# Completing a square for each off-diagonal term: the out-of-plane π electrons of ethynol with its C1–C2–O angle at 80°

Ethynol (C₂H₂O, SMILES C#CO, with its heavy atoms numbered from the left), with its C1–C2–O angle set to 80°. Bond lengths in Å: C1–C2 1.20. We keep 4 electrons in 3 atom-centred combinations of RHF/def2-SVP orbitals, and freeze the other 18. They are 1 = p(C1), 2 = p(C2), 3 = p(O).

H = Σ h_pq E_pq + ½ Σ (pq|rs) (E_pq E_rs − δ_qr E_ps), where E_pq = a†_p↑ a_q↑ + a†_p↓ a_q↓. It is defined by these rounded integrals, in units of 10 millihartree, with h_pq = h_qp and (pq|rs) = (qp|rs) = (rs|pq). Any others are zero.
h11 = −143, h22 = −132, h33 = −196, h12 = −19, h13 = −6, h23 = −14
(11|11) = 62, (11|22) = 36, (11|33) = 29, (22|22) = 66, (22|33) = 35, (33|33) = 80
(12|12) = 1
(22|12) = −1

Proved bounds are rounded outwards, the gaps between them come from the printed numbers, and a number after “at most” is rounded up. Means, estimates and other approximate numbers below are rounded one at a time, so a list of them can miss its exact total in the last digit, and one that shows as zero may just be small. The bounds and gains that are used to compare choices come from unrounded coefficients, so a proof with rounded ones can differ from them. Choices that are combined are tuned again together, so their gains do not simply add.

The aim is to bound the lowest energy E with two up and two down electrons from below, by using the Cauchy–Schwarz inequality to trade every term that moves electrons for terms that only count them.

## A trial state

H is small enough to diagonalize numerically, so we use the ground state and its energy to choose a short trial state, allowing up to nine configurations and 30 determinants in all. For an upper bound, mix these configurations, where |↑↓2⟩ means a†_1↑ a†_2↓ a†_3↑ a†_3↓ acting on the vacuum, and so on:
φ1 = |↑↓2⟩ − |↓↑2⟩
φ2 = |202⟩
φ3 = |022⟩
φ4 = |2↑↓⟩ − |2↓↑⟩
φ5 = |↑2↓⟩ − |↓2↑⟩
The determinant |↑↓2⟩ has the energy −143 − 132 − 2·196 + 80 + 36 + 2·29 + 2·35 = −423. By the Slater–Condon rules, the lower triangle of ⟨φi|H + 423|φj⟩ is
φ1: 2
φ2: −38, 3
φ3: −40, 1, 53
φ4: 12, −28, 0, 70
φ5: 28, 0, −12, 40, 112
Take ψ = 40 φ1 + 50 φ2 + 17 φ3 + 9 φ4 − 7 φ5. Then ⟨ψ|H + 423|ψ⟩ = −201949 and ⟨ψ|ψ⟩ = 6249, so E ≤ −423 − 201949/6249 ≤ −455.31.

## The terms to pay for

Write a1 = a_1↑ and b1 = a_1↓, x1 = a1†a1 and y1 = b1†b1 for their occupations, x1′ = 1 − x1, and so on. Let D be the part of H that is diagonal in these occupations. The ground state can be taken even or odd under reversing all spins. Then a term and its mirror image have the same mean, so we add their coefficients, and we average over each determinant and its mirror image. Measured from −423, D has the values
|↑↓2⟩ 0, |202⟩ 3, |2↑↓⟩ 35, |022⟩ 53, |↑2↓⟩ 56, |220⟩ 143

The amplitude of a single hop can depend on the other occupations. Wherever the hop can act, we can rewrite it by using x + x′ = 1 and the fixed numbers of electrons: the x′ add up to 1 and the y′ add up to 1. We choose the form whose pieces will be cheapest, which usually means factors that are rarely 1 in ψ:
a2†a1: −38 − 2 y2 becomes −40 y1′ − 38 y1 − 2 y3′
a3†a1: −12 becomes −12 y1′ − 12 y2′ − 12 y3′
a3†a2: −28 becomes −28 y1′ − 28 y2′ − 28 y3′

The rest of H is then Σ t (X + X†), with these terms.

| term | X | t | 2t ⟨X⟩ in ψ |
| --- | --- | --- | --- |
| 1 | a1†b2†b1a2 | 1 | 0.51 |
| 2 | a2†b2†b1a1 | 1 | 0.27 |
| 3 | y1a2†a1 | −38 | −25.09 |
| 4 | y1′a2†a1 | −40 | −8.71 |
| 5 | y3′a2†a1 | −2 | −0.04 |
| 6 | y1′a3†a1 | −12 | 0.46 |
| 7 | y2′a3†a1 | −12 | 1.38 |
| 8 | y3′a3†a1 | −12 | 0.00 |
| 9 | y1′a3†a2 | −28 | −2.51 |
| 10 | y2′a3†a2 | −28 | −4.03 |
| 11 | y3′a3†a2 | −28 | 0.00 |

## Choosing how to factor each term

If X = ±A†B, and α and β are positive with αβ ≥ t², then
α A†A + β B†B + t (X + X†) = (αA ± tB)†(αA ± tB)/α + (β − t²/α) B†B ≥ 0.
So the term can be traded for −α A†A − β B†B, which is diagonal. In a state where these two have the means p and q, the best ratio is α/β = q/p, and the trade costs 2|t| √(pq). We want the factoring with the smallest pq, among those with at most two fermion operators in each factor. To estimate p and q, use ψ, adding 0.001 to the probability of every determinant, without normalizing again, so that none is free.

Term 1, a1†b2†b1a2:
(b2a1)†(b1a2): ⟨x1y2⟩ ≈ 0.281 and ⟨x2y1⟩ ≈ 0.281, which costs about 0.56
−(b1†a1)†(b2†a2): ⟨x1y1′⟩ ≈ 0.266 and ⟨x2y2′⟩ ≈ 0.271, which costs about 0.54
(a2†a1)†(b2†b1): ⟨x1x2′⟩ ≈ 0.672 and ⟨y1y2′⟩ ≈ 0.672, which costs about 1.34
(b1†b2)†(a1†a2): ⟨y1′y2⟩ ≈ 0.313 and ⟨x1′x2⟩ ≈ 0.313, which costs about 0.63
−(a2†b2)†(a1†b1): ⟨x2′y2⟩ ≈ 0.271 and ⟨x1′y1⟩ ≈ 0.266, which costs about 0.54
(a2†b1†)†(a1†b2†): ⟨x2′y1′⟩ ≈ 0.257 and ⟨x1′y2′⟩ ≈ 0.257, which costs about 0.51
Take (a2†b1†)†(a1†b2†).

Term 3, y1a2†a1:
(b1a2)†(b1a1): ⟨x2y1⟩ ≈ 0.2808 and ⟨x1y1⟩ ≈ 0.4300, which costs about 26.41
−(a1†b1)†(a2†b1): ⟨x1′y1⟩ ≈ 0.266 and ⟨x2′y1⟩ ≈ 0.415, which costs about 25.25
(y1)†(a2†a1): ⟨y1⟩ ≈ 0.69587 and ⟨x1x2′⟩ ≈ 0.67207, which costs about 51.97
(a1†a2)†(y1): ⟨x1′x2⟩ ≈ 0.3131 and ⟨y1⟩ ≈ 0.6959, which costs about 35.48
Take −(a1†b1)†(a2†b1).

Term 4, y1′a2†a1:
(b1†a2)†(b1†a1): ⟨x2y1′⟩ ≈ 0.0561 and ⟨x1y1′⟩ ≈ 0.2659, which costs about 9.77
−(a1†b1†)†(a2†b1†): ⟨x1′y1′⟩ ≈ 0.04725 and ⟨x2′y1′⟩ ≈ 0.25704, which costs about 8.82
(y1′)†(a2†a1): ⟨y1′⟩ ≈ 0.3131 and ⟨x1x2′⟩ ≈ 0.6721, which costs about 36.70
(a1†a2)†(y1′): ⟨x1′x2⟩ ≈ 0.3131 and ⟨y1′⟩ ≈ 0.3131, which costs about 25.05
Take −(a1†b1†)†(a2†b1†).

Term 6, y1′a3†a1:
(b1†a3)†(b1†a1): ⟨x3y1′⟩ ≈ 0.3043 and ⟨x1y1′⟩ ≈ 0.2659, which costs about 6.83
−(a1†b1†)†(a3†b1†): ⟨x1′y1′⟩ ≈ 0.047 and ⟨x3′y1′⟩ ≈ 0.009, which costs about 0.49
(y1′)†(a3†a1): ⟨y1′⟩ ≈ 0.3131 and ⟨x1x3′⟩ ≈ 0.0238, which costs about 2.07
(a1†a3)†(y1′): ⟨x1′x3⟩ ≈ 0.31313 and ⟨y1′⟩ ≈ 0.31313, which costs about 7.52
Take −(a1†b1†)†(a3†b1†).

Term 9, y1′a3†a2:
(b1†a3)†(b1†a2): ⟨x3y1′⟩ ≈ 0.3043 and ⟨x2y1′⟩ ≈ 0.0561, which costs about 7.32
−(a2†b1†)†(a3†b1†): ⟨x2′y1′⟩ ≈ 0.25704 and ⟨x3′y1′⟩ ≈ 0.00884, which costs about 2.67
(y1′)†(a3†a2): ⟨y1′⟩ ≈ 0.3131 and ⟨x2x3′⟩ ≈ 0.0238, which costs about 4.83
(a2†a3)†(y1′): ⟨x2′x3⟩ ≈ 0.6721 and ⟨y1′⟩ ≈ 0.3131, which costs about 25.69
Take −(a2†b1†)†(a3†b1†).

## Balancing the squares

Factor the other terms by the same rule. The bound will be the lowest value of what is left of D, so no determinant may be lowered too far. Each proof is tuned with a small margin for rounding and a slight preference for small α and β, which can lower its bound a little. With the ratios that suit ψ, |2↑↓⟩ would be left at about −85.5. Shifting the ratios numerically, to make the lowest value as high as possible, gives these.

| term | t | X | α A†A | β B†B | slack in ψ |
| --- | --- | --- | --- | --- | --- |
| 1 | 1 | (a2†b1†)†(a1†b2†) | x2′y1′ | x1′y2′ | 1.02 |
| 2 | 1 | (a1†b1†)†(a2†b2†) | 2.4 x1′y1′ | 0.42 x2′y2′ | 0.55 |
| 3 | −38 | −(a1†b1)†(a2†b1) | 45.2 x1′y1 | 31.95 x2′y1 | 0.03 |
| 4 | −40 | −(a1†b1†)†(a2†b1†) | 83.3 x1′y1′ | 19.21 x2′y1′ | 0.07 |
| 5 | −2 | −(a1†b3†)†(a2†b3†) | 3.3 x1′y3′ | 1.22 x2′y3′ | 0.00 |
| 6 | −12 | −(a1†b1†)†(a3†b1†) | 6.16 x1′y1′ | 23.4 x3′y1′ | 0.93 |
| 7 | −12 | −(a1†b2†)†(a3†b2†) | 4.89 x1′y2′ | 29.5 x3′y2′ | 3.02 |
| 8 | −12 | −(a1†b3†)†(a3†b3†) | 3.86 x1′y3′ | 37.4 x3′y3′ | 0.03 |
| 9 | −28 | −(a2†b1†)†(a3†b1†) | 6.88 x2′y1′ | 114 x3′y1′ | 0.15 |
| 10 | −28 | −(a2†b2†)†(a3†b2†) | 9.82 x2′y2′ | 79.9 x3′y2′ | 0.93 |
| 11 | −28 | −(a2†b3†)†(a3†b3†) | 5.45 x2′y3′ | 144 x3′y3′ | 0.07 |

What is left of D is
|↑↓2⟩ −39.09, |202⟩ −39.19, |2↑↓⟩ −39.01, |022⟩ −38.86, |↑2↓⟩ −38.88, |220⟩ −38.4
Its lowest value gives E ≥ −423 − 39.19 = −462.19. That is at most 6.88 below the upper bound. The slacks in the table account for 6.80, and determinants that are left above the lowest for 0.08.

## Looking for better squares

No ratios can do much better with these squares, because they can't rule out a mixture of determinants with about these probabilities, each including its mirror image, in which the terms lower the energy by as much as the squares allow:
|↑↓2⟩ 0.497, |202⟩ 0.333, |2↑↓⟩ 0.082, |022⟩ 0.057, |↑2↓⟩ 0.030, |220⟩ 0.0015
These are rounded, and any under 0.000001 are left out, so they may not add up to exactly 1.

A new square can help only if it rules that mixture out.
- Another factoring can help only if its pq is smaller for the mixture.
- Putting 1 = a†a + aa† between A† and B, for any spin orbital, gives factors with one more fermion operator, which lower fewer determinants.
- A square of two products lets its term lower the energy, whatever its sign in ψ. If the term doesn't really lower the energy, add a third product that cancels the other two on ψ. Its cross terms change other terms' coefficients.

For each term, we scan all the other factorings, and all the ways to insert 1 just once in its present factoring, to find which cost least for the mixture. We also scan the terms' factors for a third product that cancels well. The candidates are the most promising few of each kind, judged by their costs and by the terms' signs in ψ.

With the best unrounded ratios, the squares so far give about −462.09. Here are the candidates that the scan picks, with costs from the unrounded probabilities, and each with the rise from that when all the ratios are balanced again (computed, not proved).
1. Factor some of term 2 as −(b1†a2)†(b2†a1). Its cost for the mixture goes from 0.28 to 0.33. Rise: 0.00.
2. Insert y2 + y2′ in term 3, for −(a1†b2b1)†(a2†b2b1) − (a1†b2†b1)†(a2†b2†b1). Its cost for the mixture goes from 23.85 to 23.74. Rise: 0.07.
3. Square a1†b1 + a2†b1 + 0.5 a1†b2 for term 3. That term's full cost for the mixture is 23.85, and it contributes −25.09 in ψ. Rise: 0.00.
4. Square a1†b1† + a2†b1† − 0.58 a1†b2† for term 4. That term's full cost for the mixture is 9.52, and it contributes −8.71 in ψ. Rise: 0.00.
5. Factor some of term 5 as (b3†a2)†(b3†a1). Its cost for the mixture goes from 0.10 to 0.11. Rise: 0.00.
6. Square a2†b1† + a3†b1† + 1.9 a1†b1† for term 9. That term's full cost for the mixture is 3.41, and it contributes −2.51 in ψ. Rise: 1.14.
We add them in turn, largest rise first, and keep up to four that each gain more than 0.03 plus 6% of the gap to the upper bound, both alone and on top of those already kept. If together they close less than 15% of that gap, we keep none.
Take candidate 6, for a bound of about −460.95.

We scan again, and try six candidates, but none adds enough to keep. The best would raise the bound by about 0.21 (computed, not proved).

## The improved proof

With |A|² = A†A, subtract
19.1|a2†b1† + a3†b1† + 1.9 a1†b1†|², which takes 19.1 x2′y1′ + 19.1 x3′y1′ + 68.951 x1′y1′ from D
That leaves t = −3.71 for term 4, t = 24.29 for term 6 and t = −8.9 for term 9.

| term | t | X | α A†A | β B†B | slack in ψ |
| --- | --- | --- | --- | --- | --- |
| 1 | 1 | (a2†b1†)†(a1†b2†) | x2′y1′ | x1′y2′ | 1.02 |
| 2 | 1 | (a1†b1†)†(a2†b2†) | 2.8 x1′y1′ | 0.36 x2′y2′ | 0.55 |
| 3 | −38 | −(a1†b1)†(a2†b1) | 46.8 x1′y1 | 30.86 x2′y1 | 0.01 |
| 4 | −3.71 | −(a1†b1†)†(a2†b1†) | 9 x1′y1′ | 1.53 x2′y1′ | 0.00 |
| 5 | −2 | −(a1†b3†)†(a2†b3†) | 4.87 x1′y3′ | 0.83 x2′y3′ | 0.01 |
| 6 | 24.29 | −(a1†b1†)†(a3†b1†) | 10.02 x1′y1′ | 58.9 x3′y1′ | 0.00 |
| 7 | −12 | −(a1†b2†)†(a3†b2†) | 4.97 x1′y2′ | 29 x3′y2′ | 3.03 |
| 8 | −12 | −(a1†b3†)†(a3†b3†) | 5.34 x1′y3′ | 27 x3′y3′ | 0.04 |
| 9 | −8.9 | −(a2†b1†)†(a3†b1†) | 1.52 x2′y1′ | 52.4 x3′y1′ | 0.00 |
| 10 | −28 | −(a2†b2†)†(a3†b2†) | 9.82 x2′y2′ | 79.9 x3′y2′ | 0.93 |
| 11 | −28 | −(a2†b3†)†(a3†b3†) | 5.13 x2′y3′ | 153 x3′y3′ | 0.07 |

What is left of D is
|↑↓2⟩ −37.96, |202⟩ −38.04, |2↑↓⟩ −37.86, |022⟩ −37.771, |↑2↓⟩ −37.705, |220⟩ −37
Its lowest value gives E ≥ −423 − 38.04 = −461.04. That is at most 5.73 below the upper bound. The slacks in the table account for 5.66, the squares of three products for 0.00, and determinants that are left above the lowest for 0.06. Rounding accounts for the remaining 0.01.

## Result

So −461.04 ≤ E ≤ −455.31 is proved for this Hamiltonian. The window is 5.73 wide (about 57 millihartree), against the 32.31 by which the upper bound lies below the lowest determinant. Diagonalizing in floating point gives E ≈ −455.34, which isn't part of the proof.

# The same method for the out-of-plane π electrons of ethynol with its C1–C2–O angle at 180°

Ethynol (C₂H₂O, SMILES C#CO, with its heavy atoms numbered from the left), with its C1–C2–O angle set to 180°. Bond lengths in Å: C1–C2 1.20. We keep 4 electrons in 3 atom-centred combinations of RHF/def2-SVP orbitals, and freeze the other 18. They are 1 = p(C1), 2 = p(C2), 3 = p(O).

H = Σ h_pq E_pq + ½ Σ (pq|rs) (E_pq E_rs − δ_qr E_ps), where E_pq = a†_p↑ a_q↑ + a†_p↓ a_q↓. It is defined by these rounded integrals, in units of 10 millihartree, with h_pq = h_qp and (pq|rs) = (qp|rs) = (rs|pq). Any others are zero.
h11 = −114, h22 = −143, h33 = −184, h12 = −17, h13 = 2, h23 = −13
(11|11) = 62, (11|22) = 36, (11|33) = 20, (22|22) = 66, (22|33) = 35, (33|33) = 80
(12|12) = 1
(11|12) = −1, (11|13) = 1, (11|23) = −1, (22|12) = −1, (22|23) = −1, (33|12) = −1, (33|13) = 1, (33|23) = −1

The aim is to bound the lowest energy E with two up and two down electrons from below, by using the Cauchy–Schwarz inequality to trade every term that moves electrons for terms that only count them.

## A trial state

H is small enough to diagonalize numerically, so we use the ground state and its energy to choose a short trial state, allowing up to nine configurations and 30 determinants in all. For an upper bound, mix these configurations, where |↑↓2⟩ means a†_1↑ a†_2↓ a†_3↑ a†_3↓ acting on the vacuum, and so on:
φ1 = |↑↓2⟩ − |↓↑2⟩
φ2 = |202⟩
φ3 = |022⟩
φ4 = |↑2↓⟩ − |↓2↑⟩
φ5 = |2↑↓⟩ − |2↓↑⟩
φ6 = |220⟩
The determinant |↑↓2⟩ has the energy −114 − 143 − 2·184 + 80 + 36 + 2·20 + 2·35 = −399. By the Slater–Condon rules, the lower triangle of ⟨φi|H + 399|φj⟩ is
φ1: 2
φ2: −40, 25
φ3: −40, 1, 31
φ4: 32, 0, 6, 84
φ5: −8, −32, 0, 40, 104
φ6: 0, 0, 0, 6, −32, 155
Take ψ = 50 φ1 + 41 φ2 + 32 φ3 − 16 φ4 + 14 φ5 + 3 φ6. Then ⟨ψ|H + 399|ψ⟩ = −293788 and ⟨ψ|ψ⟩ = 8618, so E ≤ −399 − 293788/8618 ≤ −433.09.

## The terms to pay for

The ground state can be taken even or odd under reversing all spins. Then a term and its mirror image have the same mean, so we add their coefficients, and we average over each determinant and its mirror image. Measured from −399, D has the values
|↑↓2⟩ 0, |202⟩ 25, |022⟩ 31, |↑2↓⟩ 42, |2↑↓⟩ 52, |220⟩ 155

The amplitude of a single hop can depend on the other occupations. Wherever the hop can act, we can rewrite it by using x + x′ = 1 and the fixed numbers of electrons: the x′ add up to 1 and the y′ add up to 1. We choose the form whose pieces will be cheapest, which usually means factors that are rarely 1 in ψ:
a2†a1: −34 − 2 y1 − 2 y2 − 2 x3 − 2 y3 becomes −40 y1′ − 40 y2′ − 40 y3′
a3†a1: 4 + 2 y1 + 2 y3 becomes 6 y1′ + 8 y2′ + 6 y3′
a3†a2: −26 − 2 x1 − 2 y1 − 2 y2 − 2 y3 becomes −32 y1′ − 32 y2′ − 32 y3′

The rest of H is then Σ t (X + X†), with these terms.

| term | X | t | 2t ⟨X⟩ in ψ |
| --- | --- | --- | --- |
| 1 | a1†b2†b1a2 | 1 | 0.58 |
| 2 | a2†b2†b1a1 | 1 | 0.30 |
| 3 | y1′a2†a1 | −40 | −14.85 |
| 4 | y2′a2†a1 | −40 | −19.03 |
| 5 | y3′a2†a1 | −40 | −2.08 |
| 6 | y1′a3†a1 | 6 | −0.71 |
| 7 | y2′a3†a1 | 8 | −1.30 |
| 8 | y3′a3†a1 | 6 | −0.07 |
| 9 | y1′a3†a2 | −32 | −5.94 |
| 10 | y2′a3†a2 | −32 | −4.26 |
| 11 | y3′a3†a2 | −32 | −0.31 |

## Choosing how to factor each term

Term 1, a1†b2†b1a2:
(b2a1)†(b1a2): ⟨x1y2⟩ ≈ 0.348 and ⟨x2y1⟩ ≈ 0.348, which costs about 0.70
−(b1†a1)†(b2†a2): ⟨x1y1′⟩ ≈ 0.322 and ⟨x2y2′⟩ ≈ 0.315, which costs about 0.64
(a2†a1)†(b2†b1): ⟨x1x2′⟩ ≈ 0.511 and ⟨y1y2′⟩ ≈ 0.511, which costs about 1.02
(b1†b2)†(a1†a2): ⟨y1′y2⟩ ≈ 0.442 and ⟨x1′x2⟩ ≈ 0.442, which costs about 0.88
−(a2†b2)†(a1†b1): ⟨x2′y2⟩ ≈ 0.315 and ⟨x1′y1⟩ ≈ 0.322, which costs about 0.64
(a2†b1†)†(a1†b2†): ⟨x2′y1′⟩ ≈ 0.291 and ⟨x1′y2′⟩ ≈ 0.291, which costs about 0.58
Take (a2†b1†)†(a1†b2†).

Term 3, y1′a2†a1:
(b1†a2)†(b1†a1): ⟨x2y1′⟩ ≈ 0.1505 and ⟨x1y1′⟩ ≈ 0.3218, which costs about 17.61
−(a1†b1†)†(a2†b1†): ⟨x1′y1′⟩ ≈ 0.1198 and ⟨x2′y1′⟩ ≈ 0.2911, which costs about 14.94
(y1′)†(a2†a1): ⟨y1′⟩ ≈ 0.4416 and ⟨x1x2′⟩ ≈ 0.5109, which costs about 38.00
(a1†a2)†(y1′): ⟨x1′x2⟩ ≈ 0.4416 and ⟨y1′⟩ ≈ 0.4416, which costs about 35.33
Take −(a1†b1†)†(a2†b1†).

Term 4, y2′a2†a1:
(b2†a2)†(b2†a1): ⟨x2y2′⟩ ≈ 0.3148 and ⟨x1y2′⟩ ≈ 0.2198, which costs about 21.04
−(a1†b2†)†(a2†b2†): ⟨x1′y2′⟩ ≈ 0.291 and ⟨x2′y2′⟩ ≈ 0.196, which costs about 19.11
(y2′)†(a2†a1): ⟨y2′⟩ ≈ 0.5109 and ⟨x1x2′⟩ ≈ 0.5109, which costs about 40.87
(a1†a2)†(y2′): ⟨x1′x2⟩ ≈ 0.4416 and ⟨y2′⟩ ≈ 0.5109, which costs about 38.00
Take −(a1†b2†)†(a2†b2†).

Term 5, y3′a2†a1:
(b3†a2)†(b3†a1): ⟨x2y3′⟩ ≈ 0.0327 and ⟨x1y3′⟩ ≈ 0.0258, which costs about 2.32
−(a1†b3†)†(a2†b3†): ⟨x1′y3′⟩ ≈ 0.0307 and ⟨x2′y3′⟩ ≈ 0.0237, which costs about 2.16
(y3′)†(a2†a1): ⟨y3′⟩ ≈ 0.0565 and ⟨x1x2′⟩ ≈ 0.5109, which costs about 13.59
(a1†a2)†(y3′): ⟨x1′x2⟩ ≈ 0.4416 and ⟨y3′⟩ ≈ 0.0565, which costs about 12.64
Take −(a1†b3†)†(a2†b3†).

Term 9, y1′a3†a2:
(b1†a3)†(b1†a2): ⟨x3y1′⟩ ≈ 0.4109 and ⟨x2y1′⟩ ≈ 0.1505, which costs about 15.92
−(a2†b1†)†(a3†b1†): ⟨x2′y1′⟩ ≈ 0.2911 and ⟨x3′y1′⟩ ≈ 0.0307, which costs about 6.05
(y1′)†(a3†a2): ⟨y1′⟩ ≈ 0.4416 and ⟨x2x3′⟩ ≈ 0.0565, which costs about 10.11
(a2†a3)†(y1′): ⟨x2′x3⟩ ≈ 0.5109 and ⟨y1′⟩ ≈ 0.4416, which costs about 30.40
Take −(a2†b1†)†(a3†b1†).

## Balancing the squares

Factor the other terms by the same rule. With the ratios that suit ψ, |↑↓2⟩ would be left at about −36.6. Shifting the ratios numerically, to make the lowest value as high as possible, gives these.

| term | t | X | α A†A | β B†B | slack in ψ |
| --- | --- | --- | --- | --- | --- |
| 1 | 1 | (a2†b1†)†(a1†b2†) | x2′y1′ | x1′y2′ | 1.16 |
| 2 | 1 | (a1†b1†)†(a2†b2†) | 1.2 x1′y1′ | 0.84 x2′y2′ | 0.61 |
| 3 | −40 | −(a1†b1†)†(a2†b1†) | 62.7 x1′y1′ | 25.52 x2′y1′ | 0.00 |
| 4 | −40 | −(a1†b2†)†(a2†b2†) | 32.46 x1′y2′ | 49.3 x2′y2′ | 0.00 |
| 5 | −40 | −(a1†b3†)†(a2†b3†) | 36.12 x1′y3′ | 44.3 x2′y3′ | 0.00 |
| 6 | 6 | −(a1†b1†)†(a3†b1†) | 2.86 x1′y1′ | 12.6 x3′y1′ | 0.00 |
| 7 | 8 | −(a1†b2†)†(a3†b2†) | 2.19 x1′y2′ | 29.3 x3′y2′ | 0.00 |
| 8 | 6 | −(a1†b3†)†(a3†b3†) | 1.1 x1′y3′ | 32.8 x3′y3′ | 0.00 |
| 9 | −32 | −(a2†b1†)†(a3†b1†) | 9.76 x2′y1′ | 105 x3′y1′ | 0.01 |
| 10 | −32 | −(a2†b2†)†(a3†b2†) | 10.76 x2′y2′ | 95.2 x3′y2′ | 0.00 |
| 11 | −32 | −(a2†b3†)†(a3†b3†) | 6.53 x2′y3′ | 157 x3′y3′ | 0.00 |

What is left of D is
|↑↓2⟩ −35.965, |202⟩ −35.9, |022⟩ −35.76, |↑2↓⟩ −35.41, |2↑↓⟩ −35.665, |220⟩ −34.8
Its lowest value gives E ≥ −399 − 35.965 = −434.965. That is at most 1.88 below the upper bound. The slacks in the table account for 1.78, and determinants that are left above the lowest for 0.08. Rounding accounts for the remaining 0.02.

## Looking for better squares

No ratios can do much better with these squares, because they can't rule out a mixture of determinants with about these probabilities, each including its mirror image, in which the terms lower the energy by as much as the squares allow:
|↑↓2⟩ 0.589, |202⟩ 0.193, |022⟩ 0.120, |↑2↓⟩ 0.054, |2↑↓⟩ 0.044, |220⟩ 0.00089
These are rounded, and any under 0.000001 are left out, so they may not add up to exactly 1.

With the best unrounded ratios, the squares so far give about −434.87. Here are the candidates that the scan picks, with costs from the unrounded probabilities, and each with the rise from that when all the ratios are balanced again (computed, not proved).
1. Factor some of term 1 as −(b1†a1)†(b2†a2). Its cost for the mixture goes from 0.59 to 0.64. Rise: 0.00.
2. Factor some of term 2 as −(b1†a2)†(b2†a1). Its cost for the mixture goes from 0.30 to 0.36. Rise: 0.00.
3. Square a1†b1† + a2†b1† − 0.36 a1†b2† for term 3. That term's full cost for the mixture is 15.01, and it contributes −14.85 in ψ. Rise: 0.00.
4. Square a1†b2† + a2†b2† + 0.28 a1†b1† for term 4. That term's full cost for the mixture is 19.09, and it contributes −19.03 in ψ. Rise: 0.59.
5. Square a2†b1† + a3†b1† + 1.1 a1†b1† for term 9. That term's full cost for the mixture is 5.69, and it contributes −5.94 in ψ. Rise: 0.00.
Take candidate 4, for a bound of about −434.28.

We scan again, and try five candidates, but none raises the bound by as much as 0.01 (computed, not proved).

## The improved proof

With |A|² = A†A, subtract
3.6|a1†b2† + a2†b2† + 0.28 a1†b1†|², which takes 3.6 x1′y2′ + 3.6 x2′y2′ + 0.28224 x1′y1′ from D
That leaves t = −0.008 for term 2, t = −38.992 for term 3 and t = −36.4 for term 4.

| term | t | X | α A†A | β B†B | slack in ψ |
| --- | --- | --- | --- | --- | --- |
| 1 | 1 | (a2†b1†)†(a1†b2†) | x2′y1′ | x1′y2′ | 1.16 |
| 2 | −0.008 | (a1†b1†)†(a2†b2†) | 0.01 x1′y1′ | 0.01 x2′y2′ | 0.00 |
| 3 | −38.992 | −(a1†b1†)†(a2†b1†) | 62.9 x1′y1′ | 24.18 x2′y1′ | 0.01 |
| 4 | −36.4 | −(a1†b2†)†(a2†b2†) | 29 x1′y2′ | 45.7 x2′y2′ | 0.01 |
| 5 | −40 | −(a1†b3†)†(a2†b3†) | 35.88 x1′y3′ | 44.6 x2′y3′ | 0.00 |
| 6 | 6 | −(a1†b1†)†(a3†b1†) | 2.96 x1′y1′ | 12.2 x3′y1′ | 0.00 |
| 7 | 8 | −(a1†b2†)†(a3†b2†) | 2.18 x1′y2′ | 29.4 x3′y2′ | 0.00 |
| 8 | 6 | −(a1†b3†)†(a3†b3†) | 1.1 x1′y3′ | 32.8 x3′y3′ | 0.00 |
| 9 | −32 | −(a2†b1†)†(a3†b1†) | 9.76 x2′y1′ | 105 x3′y1′ | 0.01 |
| 10 | −32 | −(a2†b2†)†(a3†b2†) | 10.95 x2′y2′ | 93.6 x3′y2′ | 0.00 |
| 11 | −32 | −(a2†b3†)†(a3†b3†) | 6.57 x2′y3′ | 156 x3′y3′ | 0.00 |

What is left of D is
|↑↓2⟩ −35.36, |202⟩ −35.26, |022⟩ −35.15224, |↑2↓⟩ −35.09, |2↑↓⟩ −35.085, |220⟩ −33.8
Its lowest value gives E ≥ −399 − 35.36 = −434.36. That is at most 1.27 below the upper bound. The slacks in the table account for 1.19, the squares of three products for 0.00, and determinants that are left above the lowest for 0.07. Rounding accounts for the remaining 0.01.

## Result

So −434.36 ≤ E ≤ −433.09 is proved for this Hamiltonian. The window is 1.27 wide (about 13 millihartree), against the 34.09 by which the upper bound lies below the lowest determinant. Diagonalizing in floating point gives E ≈ −433.10, which isn't part of the proof.